Temple's bound with a proved gap for p-divinylbenzene in the Hubbard model

The molecule is C₁₀H₁₀, with the SMILES C=Cc1ccc(C=C)cc1. Its 10 carbons, numbered in that order, have one π orbital each, and the 10 bonds are 1–2–…–8, 9–10, 3–10 and 6–9. The Hamiltonian is H = −Σ tᵢⱼhᵢⱼ + U Σ nᵢ↑nᵢ↓, where hᵢⱼ = Σσ (c†ᵢσ cⱼσ + h.c.) hops along a bond. The hopping tᵢⱼ is 1.1 on 1–2 and 7–8, 0.9 on 2–3 and 6–7, and 1 on the other bonds, with U = 0.5.

With 10 π electrons and total spin 0, this finite lattice model has 19,404 multiplets, with energies E₀ ≤ E₁ ≤ …. We bound E₀ from both sides, using only products of the Hamiltonian with vectors.

Bounds are rounded outwards: lower ones (including Temple's ρ) down, and upper ones (the mean energies) up. Differences and percentages come from the printed numbers.

Temple's inequality says that a state with mean energy m and variance σ² gives E₀ ≥ m − σ²/(ρ − m), provided that m < ρ ≤ E₁. It follows from ⟨(H − E₀)(H − ρ)⟩ ≥ 0. A Ritz value for E₁ is an upper bound, so it can't serve as ρ. But the repulsion is positive, so no level Eⱼ falls as U grows, and at U = 0 all are known. The Hückel levels are ±2.1848, ±1.6457, ±1.0826, ±1 and ±0.6217. Listing their occupations from the lowest up, the free singlets begin:

level | occupations | energy
E₀ | 22222 | −13.0696
E₁ | 222211 | −11.8262
E₂–E₃ | 2222101, 222121 | −11.4479
E₄–E₅ | 22221001, 221221 | −11.3653
E₆ | 2221201 | −11.0696

The free E₁ gives ρ = −11.827, but at U = 0.5 the best trial state has m = −11.867680, which leaves little room. So start from E₆ ≥ −11.070 and raise U in steps, with the start and the steps planned from the numerical low spectrum up to the final U. Eⱼ ≥ x means that at most j levels lie below x, so finding i of them in a window under x leaves at most j − i below the window, there and at all larger U. Residuals verify each value to 10⁻⁴ (0.07 s in all, without the planning).

U | known | eigenvalues found below that | conclusion
0.1 | E₆ ≥ −11.070 | −11.0937, −11.1169, −11.1891, −11.2001 | E₂ ≥ −11.201
0.2 | E₂ ≥ −11.201 | −11.3065 | E₁ ≥ −11.307

So ρ = −11.307 is valid at U = 0.5, whereas such a chain from E₂ is estimated to end near −11.57. The trial states are Lanczos vectors grown from the free ground singlet, which has Σ⟨nᵢ↑nᵢ↓⟩ = 10×0.250 = 2.500, and so m ≈ −13.0696 + 0.5×2.500. The tridiagonal matrix begins with −11.82, −6.56, −5.30, −3.07, −2.62 on its diagonal and 0.49, 1.46, 2.62, 3.50 beside it. Lehmann's bound is Temple's for the vector of the same Krylov space that makes it highest. Widths are shares of the 0.0487 that m gains in all.

Lanczos steps | m ≥ E₀ | σ² | ρ − m | Temple | width | Lehmann | width
0 | −11.819 | 0.237 | 0.512 | −12.29 | 967% | −12.29 | 967%
1 | −11.864 | 0.0179 | 0.557 | −11.897 | 68% | −11.894 | 62%
2 | −11.867147 | 0.003223 | 0.560147 | −11.8730 | 12% | −11.8719 | 9.8%
3 | −11.86756 | 0.000665 | 0.56056 | −11.8688 | 2.5% | −11.86850 | 1.9%
4 | −11.86765 | 0.000187 | 0.56065 | −11.86799 | 0.70% | −11.86790 | 0.51%
6 | −11.867680 | 0.0000165 | 0.560680 | −11.867710 | 0.062% | −11.867701 | 0.043%

Taking E₀ ≈ −11.867680, after no steps the upper bound is off by 0.049 and Temple's by 0.42. The inequality allows the admixed states to sit at ρ, 0.561 above E₀, while their typical excitation energy σ²/(m − E₀) is 0.237/0.049 ≈ 4.8. The numerical E₁ ≈ −10.553 in place of ρ would narrow Temple's last bracket by a factor of 2.34. Temple's last bound is −11.867710, and Lehmann's best gives −11.867701 ≤ E₀ ≤ −11.867680. This singlet is nondegenerate, with the next at least 0.560680 higher.